Finite-size gap criteria for a 4-state chain with a matrix-product ground state

On an infinite chain with the states |0⟩, |1⟩, |2⟩, |3⟩, Ω has amplitudes ⋯A(s₁)A(s₂)⋯, where
A(0) = [[0,0], [1,0]]
A(1) = [[0,1], [−1,0]]
A(2) = [[1,1], [0,0]]
A(3) = [[1,−1], [−1,1]]
In H = Σhᵢ, each h projects 2 adjacent sites on the kernel of their density matrix in Ω. Bound the bulk gap Δ.

All bounds are rounded outwards (lower ones down, upper ones up). The percentage width comes from the printed bounds, as does the percentage after “at least”, which is rounded down.

The entries of A(s₁)A(s₂) give the 2-site states that occur in Ω:
(1,1): |10⟩ − |11⟩ − |13⟩ + |20⟩ − |21⟩ + |22⟩ − |30⟩ + |31⟩ + |32⟩ + 2|33⟩
(1,2): |13⟩ + |21⟩ + |22⟩ + |31⟩ + |32⟩ − 2|33⟩
(2,1): |02⟩ + |03⟩ − |12⟩ − |13⟩ + |30⟩ − |31⟩ − |32⟩ − 2|33⟩
(2,2): |01⟩ + |02⟩ − |03⟩ − |11⟩ − |12⟩ + |13⟩ − |31⟩ − |32⟩ + 2|33⟩
They span 4 of 16 dimensions. Products of length 1 span all 2×2 matrices and 2 sites have exactly 4 zero-energy states. So on any longer stretch those differ only by their end indices, and Ω is the infinite chain's only one. The range of h is the orthogonal complement, spanned by these vectors:
|00⟩
|23⟩
|02⟩ + |12⟩; |10⟩ − |20⟩; |31⟩ − |32⟩; |01⟩ + |10⟩ + |11⟩; |02⟩ + |11⟩ − |30⟩; |02⟩ − |22⟩ + |31⟩; |03⟩ + |13⟩ − |21⟩; |01⟩ + |03⟩ − |10⟩ − |30⟩; |01⟩ − |20⟩ − |21⟩ + |30⟩ + |31⟩; |03⟩ + |11⟩ + |21⟩ + |22⟩ + |30⟩ + |33⟩

H² is H plus anticommutators, and only those of overlapping terms can be negative. Projectors obey {h₁,h₂} ≥ −c(h₁ + h₂), where c² is the largest eigenvalue x < 1 of h₁h₂. Its distinct blocks with such an x above 0:
On the 63 states connected to |001⟩ h₁ and h₂ have ranks 47 and 47; x = 0.435
So c ≤ 0.66: H² ≥ (1 − 2c)H has coefficient −0.32 and fails.

Finite-size criteria. Let εₘ be the least nonzero level of m consecutive terms. Here ε₄ ≥ 0.2944, so for weights wⱼ the translates of (Σwⱼhⱼ)² sum to at least ε₄(Σwⱼ)²H/4, by Cauchy–Schwarz. That sum counts the products of terms n apart with weight qₙ = Σwⱼwⱼ₊ₙ. Compared with q₁H², it lacks only products of commuting terms, which are ≥ 0, and h² = h bounds its excess.
Knabe's flat weights: w = (1, 1, 1, 1), q = (4, 3, 2, 1), so 3H² + H ≥ (4²/4)·0.2944H, and Δ ≥ 0.0592.
Gosset and Mozgunov's j(m + 1 − j): w = (2, 3, 3, 2), q = (26, 21, 12, 4), so 21H² + 5H ≥ (10²/4)·0.2944H, and Δ ≥ 0.112.

The transfer map E(X) = ΣA(s)XA(s)ᵀ is [[2,0,0,3], [−1,1,0,−1], [−1,0,1,−1], [3,−1,−1,1]] on X₁₁,X₁₂,X₂₁,X₂₂. From (x − 1)(x − 5)(x² + x − 1) = 0 its top eigenvalue is λ = 5, with left eigenvector L = [[14,−3], [−3,12]] and right R = [[2,−1], [−1,2]]. The next in modulus is −1.618, so the correlation length is 0.886.

One site has density matrix [[24,−21,−3,−45], [−21,46,17,−6], [−3,17,28,0], [−45,−6,0,192]]/290. A single mode Σₓe^(ikx)(Oₓ − ⟨O⟩)Ω is orthogonal to Ω, so Δ is at most its energy f/S, where f and S are the Fourier sums over all x of ⟨O₀†HOₓ⟩ and of the connected Cₓ = ⟨O₀†Oₓ⟩. Cₓ and S come from unrounded values. The 9 best distinct bounds from the |s⟩⟨t|, with k the best multiple of π/2 or π/3 for each O:
O | ⟨O⟩ | C₀, C₁, C₂ | f | k | S | Δ ≤
|0⟩⟨0| | 12/145 | 0.0759, −0.00685, 0.00308 | 0.124 − 0.00291 cos k | π | 0.0984 | 1.29
|1⟩⟨0| | −21/290 | 0.0775, −0.00317, 0.00427 | 0.101 + 0.00190 cos k | π | 0.0954 | 1.04
|1⟩⟨1| | 23/145 | 0.133, 0.0148, 0.000495 | 0.196 + 0.00178 cos k | 0 | 0.165 | 1.20
|1⟩⟨3| | −3/145 | 0.662, −9/21025, 0.0331 | 0.701 + 0.0192 cos k | π | 0.744 | 0.917
|2⟩⟨2| | 14/145 | 0.0872, 42/4205, 0.00226 | 0.110 + 0.0150 cos k | 0 | 0.112 | 1.12
|3⟩⟨0| | −9/58 | 0.0587, 0.00696, 0.00696 | 0.06043 + 0.01226 cos k | π | 168/2755 | 0.790
|3⟩⟨1| | −3/145 | 0.158, −9/21025, 0.0331 | 0.1348 + 0.008683 cos k | π | 0.2404 | 0.525
|3⟩⟨2| | 0 | 14/145, 0, 0 | 0.09305 + 0.006350 cos k | π | 14/145 | 0.898
|3⟩⟨3| | 96/145 | 0.224, 384/4205, 0.0119 | 0.2193 + 0.1083 cos k | 0 | 0.4331 | 0.757
Optimizing a plane wave of one tensor B that replaces the A's on 1, 2, 3, 4 sites (12, 48, 192, 768 parameters, 2 s) gives Δ ≤ 0.255, 0.2470, 0.2468, 0.2468 at k = π.

The lower bounds from each length follow. A semidefinite program also finds a γ for which H² − γH splits into positive m-term pieces and positive distant products, so Δ ≥ γ.
m | largest matrix | εₘ ≥ | Knabe | Gosset–Mozgunov | unknowns in the program | γ | seconds
2 | 63 | 0.3401 | none | none | 57 | 0.0494 | 0.05
3 | 255 | 0.3182 | none | 0.0252 | 1771 | 0.2418 | 3
4 | 1023 | 0.2944 | 0.0592 | 0.112 | – | not run | 0.8

So 0.2418 ≤ Δ ≤ 0.2468, a width of 2.0% of the upper bound. The level ε₄ exceeds Δ by at least 19%.

Multiplying A(0) by t and rebuilding h gives these brackets, from γ on 3 terms and B on 3 sites:
t | correlation length | Δ
1/3 | 0.689 | 0.301 to 0.306
1/2 | 0.725 | 0.290 to 0.295
1 | 0.886 | 0.241 to 0.247
2 | 1.34 | 0.141 to 0.149
3 | 1.86 | 0.0817 to 0.0883